Bottom of the lowest band, from local energies, in a tetragonal lattice with space group P4/n

A particle in the infinite continuum has H = −∇² + V, where

V = −4 C₁ − 1.5 C₂
C₁ = sin x sin y cos z
C₂ = sin(2x + y) sin z + sin(x − 2y) sin z

The coordinates are the phases bᵢ·r of the cell's reciprocal basis, so ∇² = ∂x² + ∂y² + 0.75∂z², with energies in units of ħ²b₁²/2m. Reciprocal vectors G = (h, j, l) have integer entries, and |G|² = h² + j² + 0.75l². Bound the least energy E₀, which is measured from V's mean.

Bounds and percentage ranges are rounded outwards (lower limits down, upper ones up). Percentages come from the printed numbers.

Term by term V ≥ −(4×1 + 1.5×2) = −7, and subdividing the cell proves V ≥ v = −5.01. To improve on E₀ ≥ −5.01, write H = (∇ + ∇S)†·(∇ + ∇S) + ε, with S real and periodic. Here ε = V + ∇²S − |∇S|² is the local energy of exp(−S). The first term is nonnegative and annihilates exp(−S), so min ε ≤ E₀ ≤ max ε (Barta).

Build S from C₁ and C₂. Each symmetrized wave C below has −∇²C = tC, so its coefficient in ∇Cᵢ·∇Cⱼ is that in CᵢCⱼ times (tᵢ + tⱼ − t)/2.

wave | t | size at most
C₁ | 2.75 | 1
C₂ | 5.75 | 2
C₃ = cos 2z | 3 | 1
C₄ = cos 2x + cos 2y | 4 | 2
C₅ = sin x sin 2z + sin y sin 2z | 4 | 2
C₆ = cos 2x cos 2z + cos 2y cos 2z | 7 | 2
C₇ = cos 2x cos 2y | 8 | 1
C₈ = sin(2x − y) sin 2z − sin(x + 2y) sin 2z | 8 | 2
C₉ = cos(3x − y) − cos(x + 3y) | 10 | 2
C₁₀ = cos 2x cos 2y cos 2z | 11 | 1
C₁₁ = sin 3x sin 2z + sin 3y sin 2z | 12 | 2
C₁₂ = cos(3x − y) cos 2z − cos(x + 3y) cos 2z | 13 | 2
C₁₃ = sin(3x + 2y) sin 2z − sin(2x − 3y) sin 2z | 16 | 2
C₁₄ = cos(4x + 2y) + cos(2x − 4y) | 20 | 2
C₁₅ = cos(4x + 2y) cos 2z + cos(2x − 4y) cos 2z | 23 | 2

C₁² = 1/8 + (1/8) C₃ − (1/8) C₄ − (1/8) C₆ + (1/8) C₇ + (1/8) C₁₀, so |∇C₁|² = 11/32 + (5/32) C₃ − (3/32) C₄ + (3/32) C₆ − (5/32) C₇ − (11/32) C₁₀
C₁C₂ = −(1/8) C₅ − (1/8) C₈ + (1/8) C₁₁ − (1/8) C₁₃, so ∇C₁·∇C₂ = −(9/32) C₅ − (1/32) C₈ − (7/32) C₁₁ + (15/32) C₁₃
C₂² = 1/2 − (1/2) C₃ − (1/2) C₉ + (1/2) C₁₂ − (1/4) C₁₄ + (1/4) C₁₅, so |∇C₂|² = 23/8 − (17/8) C₃ − (3/8) C₉ − (3/8) C₁₂ + (17/16) C₁₄ − (23/16) C₁₅

For S = s₁C₁ + s₂C₂, ε has mean −0.34375 s₁² − 2.875 s₂², and its terms include C₁ times −4 − 2.75 s₁ and C₂ times −1.5 − 5.75 s₂.

The coefficients −16/11 and −6/23 would make ∇²S cancel V. Tuned for a term-by-term estimate, S = −0.8 C₁ − 0.26 C₂ gives
ε = −0.41435 − 1.8 C₁ − 0.005 C₂ + 0.04365 C₃ + 0.06 C₄ + 0.117 C₅ − 0.06 C₆ + 0.1 C₇ + 0.013 C₈ + 0.02535 C₉ + 0.22 C₁₀ + 0.091 C₁₁ + 0.02535 C₁₂ − 0.195 C₁₃ − 0.071825 C₁₄ + 0.097175 C₁₅.
The waves add up to at most 3.6851 in size, so E₀ ≥ −4.100.

Tuned for the true minimum, S = −1.1 C₁ − 0.2 C₂ gives
ε = −0.5309375 − 0.975 C₁ − 0.35 C₂ − 0.1040625 C₃ + 0.1134375 C₄ + 0.12375 C₅ − 0.1134375 C₆ + 0.1890625 C₇ + 0.01375 C₈ + 0.015 C₉ + 0.4159375 C₁₀ + 0.09625 C₁₁ + 0.015 C₁₂ − 0.20625 C₁₃ − 0.0425 C₁₄ + 0.0575 C₁₅.
At (π/2, π/2, 3π/2), ε ≈ −1.608, and subdivision proves −1.740 ≤ ε ≤ 1.18 everywhere.

Since min ε is concave in S, it can be maximized numerically, and then proved by subdivision. The listed waves join S in order of their terms' sizes in the last ε above. The shortfall is measured from the upper end of −0.924 ≤ E₀ ≤ −0.923, which Ritz's method and a Schur complement give in 456 fully symmetric functions (the ground state is positive, so it has that symmetry).

waves in S | rounded coefficients of C₁, C₂ | E₀ ≥ | relative shortfall | time
C₁ and C₂ | −1.1, −0.19 | −1.728 | 87% | 0.1 s
+ C₁₀, C₁₃ | −1.2, −0.23 | −1.428 | 55% | 0.9 s
+ C₄, C₅, C₆ | −1.2, −0.19 | −1.318 | 43% | 2.7 s
+ C₃, C₇, C₈, C₉, C₁₁, C₁₂, C₁₄, C₁₅ | −1.3, −0.23 | −1.188 | 29% | 0.8 s
+ 15 more from the previous row's ε | −1.4, −0.23 | −1.057 | 15% | 1.3 s

Add one wave to C₁ and C₂ and optimize again, for six of the 13 others. C₄ with a rounded coefficient of 0.060 gives E₀ ≥ −1.705 (removing 2.9% of the shortfall), C₅ with 0.030 gives −1.599 (16%), C₆ with −0.038 gives −1.675 (6.6%) and C₁₃ with −0.015 gives −1.492 (29%). C₁₀ and C₁₁ each remove little or nothing.

Second-order perturbation theory gives −4²×(1/8)/2.75 − 1.5²×(1/2)/5.75 ≈ −0.922925, which is provably too high, by 0.0081% to 0.12% of |E₀|.